Two-orbital bosons with pair exchange on the stacked kagome lattice at filling 2

Each site of the infinite stacked kagome lattice (kagome layers directly above one another) holds any number of bosons a and b, with n = n_a + n_b. A site has 4 in-plane bonds and 2 interlayer bonds.
H = −Σ_in-plane K_ij − ½ Σ_interlayer K_ij + Σ u_i, with K_ij = a_i†a_j + b_i†b_j + h.c. and u = (33/2)n(n − 1) − (3/2)(a†² + b†²)(a² + b²).
Bound e, the lowest energy per site at mean density ⟨n⟩ = 2.

Bounds and percentage ranges are rounded outwards (lower ends down, upper ends up). Gaps and other percentages come from the printed numbers.

Anderson's bound writes H as a sum of overlapping cluster Hamiltonians h, each at least its lowest level. A chemical potential handles the density: replacing u by v = u − 31n shifts e by −62. Each h conserves N = Σ n, so small N can be diagonalized (levels at or near the minimum are rounded down, to certified floors). For the tail of large N, h is bounded by a sum of one-site floors, since ±K_ij ≤ n_i + n_j, and (a†² + b†²)(a² + b²) ≤ n² gives u ≥ −(33/2)n + 15n².
An in-plane bond has h = −K₁₂ + 0.2(v₁ + v₂). For N = 0…4 the lowest levels are 0, −7.2, −13.06, −15.102, −15.2202. For whole n the floor is 3n² − 10.5n ≥ 5n − 19.5 on each end, so h ≥ 5N − 39, which is at least −14 from N = 5 on.
An interlayer bond has 1/2 times the h of an in-plane bond.
So e ≥ 62 + 2 × (−15.2202) − 7.6101 ≥ 23.949.

Trial states bound e from above. The best Gutzwiller product of one-site states that was found has n = 2. On-site energy 27 and hopping 0 give, allowing 0.001 for rounding errors, e ≤ 27.001. Products of clusters of 2 sites, holding 1/4 of the in-plane bonds, give 26.879. Those of 3 sites, holding 1/2 of the in-plane bonds, give 26.733. A pair gas starts from n = 2 everywhere, each site in its lowest state, with energy 27. Exciting a bond to the normalized first-order correction to its two sites costs Δ = 33, with matrix element τ = 2√2 and √2 on in-plane and interlayer bonds. Let ψ be the square root of a distribution that excites disjoint bonds with weight y² each, y = 0.081 and 0.04. As ψ ≥ 0 and no off-diagonal element of H is positive, other hops can be dropped, and a bond that is excited with probability w adds at most w(Δ − 2τ/y). The monomer–dimer recursion gives w ≥ 0.006237 and 0.001514. With 2 and 1 bonds per site that adds at most −0.516, so e ≤ 26.484.

In the table, a cluster's bonds first have equal weights within a class, each with its share of its ends. Then each u, n and bond gets its own weight. The chemical potential is optimized for every entry. Sectors up to the listed N (lower for a row's smaller clusters) are certified one by one, on symmetric states, which hold the lowest level by Perron–Frobenius. Gaps from the reweighted bounds to 26.484 are relative to T = 0.978, the size of the retained hopping energy in the pair gas.
clusters | sites | N ≤ | states in the largest sector | e ≥ (equal) | e ≥ (reweighted) | gap | seconds
bonds | 2, 2 | 18 | 670 | 23.949 | 23.949 | 259% | 0.9
pairs of adjacent bonds of one class | 3, 3 | 9 | 1036 | 24.838 | 25.025 | 149% | 0.8
triangles + interlayer bonds | 3, 2 | 9 | 370 | 24.819 | 24.822 | 170% | 0.3
4-rings | 4 | 12 | 12660 | 24.844 | 24.844 | 168% | 2

Once averaged over the lattice's symmetries, a state has the same ⟨n⟩, ⟨u⟩ and ⟨K⟩ throughout each class, and reweighting exploits that. The optimum of the equally weighted pairs of adjacent bonds of one class has these uncertified averages:
part | averages | its best share of the class's u or K
α: 1 site of degree 2 | ⟨n⟩ = 2.00, ⟨u⟩ = 29.88 | 0.62
β: 2 sites of degree 1 | ⟨n⟩ = 2.00, ⟨u⟩ = 28.79 | 0.18
2 in-plane bonds α–β | ⟨K⟩ = 1.80 | 1.00
γ: 1 site of degree 2 | ⟨n⟩ = 2.00, ⟨u⟩ = 29.89 | 0.16
δ: 2 sites of degree 1 | ⟨n⟩ = 2.00, ⟨u⟩ = 28.79 | 0.04
2 interlayer bonds γ–δ | ⟨K⟩ = 1.80 | 1.00
After reweighting, ⟨u⟩ = 29.43 on sites, ⟨K⟩ = 1.76 on in-plane bonds and ⟨K⟩ = 1.76 on interlayer bonds. Leaving the weights of n or of u unoptimized gives 24.871 or 24.838. With all weights free, also making equivalent sites agree on every P(n) up to n = 5 gives 25.026. Thus 25.026 ≤ e ≤ 26.484, and the Gutzwiller bound is too high by 52% to 202% of T.

With the hopping scaled by s, using reweighted pairs of adjacent bonds of one class:
s | e ≥ | Gutzwiller e ≤
1/4 | 26.899 | 27.001
1/2 | 26.569 | 27.001
3/4 | 25.959 | 27.001
5/4 | 23.765 | 26.474
3/2 | 22.234 | 25.196
2 | 18.634 | 21.976
As e is concave in s, the true hopping energy at s = 1 is at least (18.634 − 26.484)/1 = −7.85 and at most (26.484 − 26.899)/0.75 < −0.553.